Three lower bounds compared for a linear rotor in an axial field

(a) A linear rotor has H = L² + V with V = −(1/4) cos θ − 2 cos²θ, in units of its rotational constant. E₀ is its lowest energy. Bound E₀ by a solvable potential, by a factorization and by Temple's inequality.
(b) As in (a), with V = −(1/2) cos θ − 2 cos²θ.

Bounds are rounded outwards (lower ones down, upper ones up), and energy variances are rounded up. Gaps, percentages and ratios of misses come from the rounded numbers as printed.

(a) The ground state has no node, so work among functions of θ alone. Here ∇²ψ = ψ″ + ψ′ cot θ, with weight sin θ. With c = cos θ ∈ [−1, 1], V = −2c² − c/4.

Without V, level n is n(n + 1). Since
  V + 9/4 = −2c² − c/4 + 9/4 = (1 − c)(2c + 9/4) ≥ 0
min–max gives E₀ ≥ −9/4.

For real W(θ), integrating ‖ψ′ + Wψ‖² by parts gives H = A†A + U, with A = d/dθ + W and U = V + div W − W², where div W = W′ + W cot θ. As A†A ≥ 0, E₀ ≥ inf U, and a number lies under U if the difference can be written with no negative term. With W = (bc + a) sin θ, U = b²c⁴ + 2abc³ + (a² − b² + 3b − 2)c² + (−2ab + 2a − 1/4)c − a² − b, and inf U is largest near a = 0.181 and b = 0.658. For W = (2c/3 + 1/6) sin θ,
  div W = 2c² + c/3 − 2/3 and W² = −4c⁴/9 − 2c³/9 + 5c²/12 + 2c/9 + 1/36
  U = 4c⁴/9 + 2c³/9 − 5c²/12 − 5c/36 − 25/36
  U + 5/6 = 4c⁴/9 + 2c³/9 − 5c²/12 − 5c/36 + 5/36 = (4/9)(c² + c/4 − 1/2)² + (1/36)(1 − c) ≥ 0
so E₀ ≥ −5/6 > −0.8334.

Let E₁ be the next level in this sector. Without V, level n is n(n + 1). Since
  V + 9/4 = −2c² − c/4 + 9/4 = (1 − c)(2c + 9/4) ≥ 0
min–max gives E₁ ≥ 2 − 9/4 = −1/4. If E₁ ≥ ρ, then (H − E₀)(H − ρ) ≥ 0, so a state of mean energy η < ρ and variance σ² gives Temple's bounds η − σ²/(ρ − η) ≤ E₀ ≤ η.

For ψ = 1 + c/5 + 2c²/5, (H + 1)ψ = −4c⁴/5 − c³/2 + 3c²/4 + 7c/20 + 1/5. Averaging over the normalized measure, ⟨cⁿ⁺²⟩/⟨cⁿ⟩ = (n + 1)/(n + 3) and odd moments vanish, so ⟨c²⟩ = 1/3, ⟨c⁴⟩ = 1/5, ⟨c⁶⟩ = 1/7 and ⟨c⁸⟩ = 1/9. Then
  ‖ψ‖² = ⟨4c⁴/25 + 4c³/25 + 21c²/25 + 2c/5 + 1⟩ = 4/125 + 7/25 + 1 = 164/125
  (ψ, (H + 1)ψ) = ⟨−8c⁶/25 − 9c⁵/25 − 3c⁴/5 − 21c³/100 + 9c²/10 + 39c/100 + 1/5⟩ = −8/175 − 3/25 + 3/10 + 1/5 = 117/350
  ‖(H + 1)ψ‖² = ⟨16c⁸/25 + 4c⁷/5 − 19c⁶/20 − 131c⁵/100 − 43c⁴/400 + 13c³/40 + 169c²/400 + 7c/50 + 1/25⟩ = 16/225 − 19/140 − 43/2000 + 169/1200 + 1/25 = 746/7875
so η = −1 + (117/350)/(164/125) = −1711/2296 and σ² = (746/7875)/(164/125) − (585/2296)² < 0.00729. Thus E₀ ≥ −1711/2296 − 0.00729/(−1/4 + 1711/2296) > −0.7600.

So −0.7600 ≤ E₀ ≤ −0.7452, a gap of 0.99% of the zero-point energy (1.50). Numerically (uncertified) E₀ ≈ −0.74576. On the same scale the lower bounds −2.2500, −0.8334 and −0.7600 miss it by 100%, 5.8% and 0.95%, and the upper by 0.037%. Here Temple's inequality comes 0.08764/0.01424 ≈ 6.2 times closer than the factorization.

(b) With c = cos θ ∈ [−1, 1], V = −2c² − c/2.

Without V, level n is n(n + 1). Since
  V + 5/2 = −2c² − c/2 + 5/2 = (1 − c)(2c + 5/2) ≥ 0
min–max gives E₀ ≥ −5/2.

With W = (bc + a) sin θ, U = b²c⁴ + 2abc³ + (a² − b² + 3b − 2)c² + (−2ab + 2a − 1/2)c − a² − b, and inf U is largest near a = 0.312 and b = 0.615. For W = (3c/5 + 3/10) sin θ,
  div W = 9c²/5 + 3c/5 − 3/5 and W² = −9c⁴/25 − 9c³/25 + 27c²/100 + 9c/25 + 9/100
  U = 9c⁴/25 + 9c³/25 − 47c²/100 − 13c/50 − 69/100
  U + 9/10 = (c + 1)[(c − 2/3)²(9c/25 + 189/400) + 3c²/400] ≥ 0
so E₀ ≥ −9/10 = −0.9.

Without V, level n is n(n + 1). Since
  V + 5/2 = −2c² − c/2 + 5/2 = (1 − c)(2c + 5/2) ≥ 0
min–max gives E₁ ≥ 2 − 5/2 = −1/2.

For ψ = 1 + c/3 + c²/3, (H + 1)ψ = −2c⁴/3 − 5c³/6 + c²/6 + c/2 + 1/3. Averaging over the normalized measure, ⟨cⁿ⁺²⟩/⟨cⁿ⟩ = (n + 1)/(n + 3) and odd moments vanish, so ⟨c²⟩ = 1/3, ⟨c⁴⟩ = 1/5, ⟨c⁶⟩ = 1/7 and ⟨c⁸⟩ = 1/9. Then
  ‖ψ‖² = ⟨c⁴/9 + 2c³/9 + 7c²/9 + 2c/3 + 1⟩ = 1/45 + 7/27 + 1 = 173/135
  (ψ, (H + 1)ψ) = ⟨−2c⁶/9 − c⁵/2 − 8c⁴/9 − 11c³/18 + 4c²/9 + 11c/18 + 1/3⟩ = −2/63 − 8/45 + 4/27 + 1/3 = 257/945
  ‖(H + 1)ψ‖² = ⟨4c⁸/9 + 10c⁷/9 + 17c⁶/36 − 17c⁵/18 − 5c⁴/4 − 7c³/18 + 13c²/36 + c/3 + 1/9⟩ = 4/81 + 17/252 − 1/4 + 13/108 + 1/9 = 223/2268
so η = −1 + (257/945)/(173/135) = −954/1211 and σ² = (223/2268)/(173/135) − (257/1211)² < 0.0317. Thus E₀ ≥ −954/1211 − 0.0317/(−1/2 + 954/1211) > −0.8980.

So −0.8980 ≤ E₀ ≤ −0.7877, a gap of 6.5% of the zero-point energy (1.71). Numerically (uncertified) E₀ ≈ −0.79319. On the same scale the lower bounds −2.5000, −0.9000 and −0.8980 miss it by 100%, 6.2% and 6.1%, and the upper by 0.32%.